Extended Bose–Hubbard model on the anisotropic triangular lattice at filling 1/2

Each site of the infinite anisotropic triangular lattice (parallel chains, joined by zigzag bonds) holds any number of bosons, n = b†b. A site has 2 chain bonds and 4 zigzag bonds.
H = −Σ_chain K_ij − 2 Σ_zigzag K_ij + 12 Σ_chain n_i n_j + 24 Σ_zigzag n_i n_j + Σ u_i, with K_ij = b_i†b_j + h.c. and u = 50n(n − 1).
Bound e, the lowest energy per site at mean density ⟨n⟩ = 1/2.

Bounds and percentage ranges are rounded outwards (lower ends down, upper ends up). Gaps and other percentages come from the printed numbers.

Anderson's bound writes H as a sum of overlapping cluster Hamiltonians h, each at least its lowest level. Single bonds need no chemical potential here. Each h conserves N = Σ n, so small N can be diagonalized (levels at or near the minimum are rounded down, to certified floors). For the tail of large N, h is bounded by a sum of one-site floors, since ±K_ij ≤ n_i + n_j, and n_i n_j ≥ 0.
A chain bond has h = −K₁₂ + 12n₁n₂ + 0.1(u₁ + u₂). On |1, 1⟩, |2, 0⟩ (symmetrized) it is [12, −2; −2, 10]. For N = 0…2 the lowest levels are 0, −1.0001, 8.764. For whole n the floor is 5n² − 6n ≥ 9n − 10 on each end, so h ≥ 9N − 20, which is at least 7 from N = 3 on.
A zigzag bond has 2 times the h of a chain bond.
So e ≥ −1.0001 + 2 × (−2.0002) ≥ −5.001.

Trial states bound e from above. The best Gutzwiller product of one-site states that was found has n = 0 on 1 of 2 sites, and n = 1 on 1 of 2 sites. On-site energy 0, neighbours' interaction 6 and hopping 0 give, allowing 0.001 for rounding errors, e ≤ 6.001. Products of clusters of 2 sites, holding 1/4 of the zigzag bonds, give 5.959. Those of 3 sites, holding 1/3 of the chain bonds and 1/3 of the zigzag bonds, give 5.935. Those of 4 sites, holding 1/4 of the chain bonds and 1/2 of the zigzag bonds, give 5.915.

In the table, a cluster's bonds first have equal weights within a class, each with its share of its ends. Then each u, n, K_ij and n_i n_j gets its own weight. The chemical potential is optimized for every entry. Sectors up to the listed N are certified one by one, on symmetric states, which hold the lowest level by Perron–Frobenius. A star is all the bonds at one site. A star's rim is the bonds among its tips. Gaps from the reweighted bounds to 5.915 are relative to T = 0.174, the size of the hopping energy in the cluster product.
clusters | sites | N ≤ | states in the largest sector | e ≥ (equal) | e ≥ (reweighted) | gap | seconds
bonds | 2, 2 | 24 | 13 | −5.001 | −5.001 | 6274% | 0.2
triangles | 3 | 6 | 16 | 4.410 | 4.420 | 859% | 0.2
two triangles on one bond | 4, 4 | 8 | 85 | 3.633 | 4.508 | 809% | 0.5
stars | 7 | 15 | 2981 | −0.188 | −0.188 | 3507% | 2
stars with their rims | 7 | 21 | 75075 | 5.360 | 5.705 | 121% | 100

Once averaged over the lattice's symmetries, a state has the same ⟨n⟩, ⟨u⟩ and ⟨K⟩ throughout each class, and reweighting exploits that. The optimum of the equally weighted stars with their rims has these uncertified averages:
part | averages | its best share of the class's u or K
α: 1 site of degree 6 | ⟨n⟩ = 0.44, ⟨u⟩ = 0.115 | 0.61
β: 2 sites of degree 3 | ⟨n⟩ = 0.45, ⟨u⟩ = 0.167 | 0.05
γ: 4 sites of degree 3 | ⟨n⟩ = 0.56, ⟨u⟩ = 0.168 | 0.34
2 chain bonds α–β | ⟨K⟩ = 0.16 | 1.00
4 zigzag bonds α–γ | ⟨K⟩ = 0.25 | 0.88
4 zigzag bonds β–γ | ⟨K⟩ = 0.41 | 0.12
2 chain bonds γ–γ | ⟨K⟩ = 0.18 | <0.01
After reweighting, ⟨u⟩ = 0.067 on sites, ⟨K⟩ = 0.10 to 0.11 on chain bonds and ⟨K⟩ = 0.14 on zigzag bonds. Leaving the weights of n, of u or of the bonds unoptimized gives 5.515, 5.636 or 5.361. With all weights free, also making equivalent sites agree on every P(n) up to n = 4 adds nothing visible. At the reweighted optimum (5.705) the 7-site cluster has N = 3 and 4 with weights 0.49 and 0.49 (other N have weight 0.02), and P(n) ≈ 0.501, 0.499, <0.001, … on a site of degree 6, against 0.500, 0.500, <0.001, … in the cluster product. Thus 5.705 ≤ e ≤ 5.915, and the Gutzwiller bound is too high by 49% to 171% of T.

With the hopping scaled by s, using reweighted two triangles on one bond (the Gutzwiller bound stays at 6.001):
s | e ≥
1/4 | 5.908
1/2 | 5.622
3/4 | 5.146
5/4 | 3.743
3/2 | 2.881
2 | 0.961
As e is concave in s, the true hopping energy at s = 1 is at least (0.961 − 5.915)/1 = −4.954.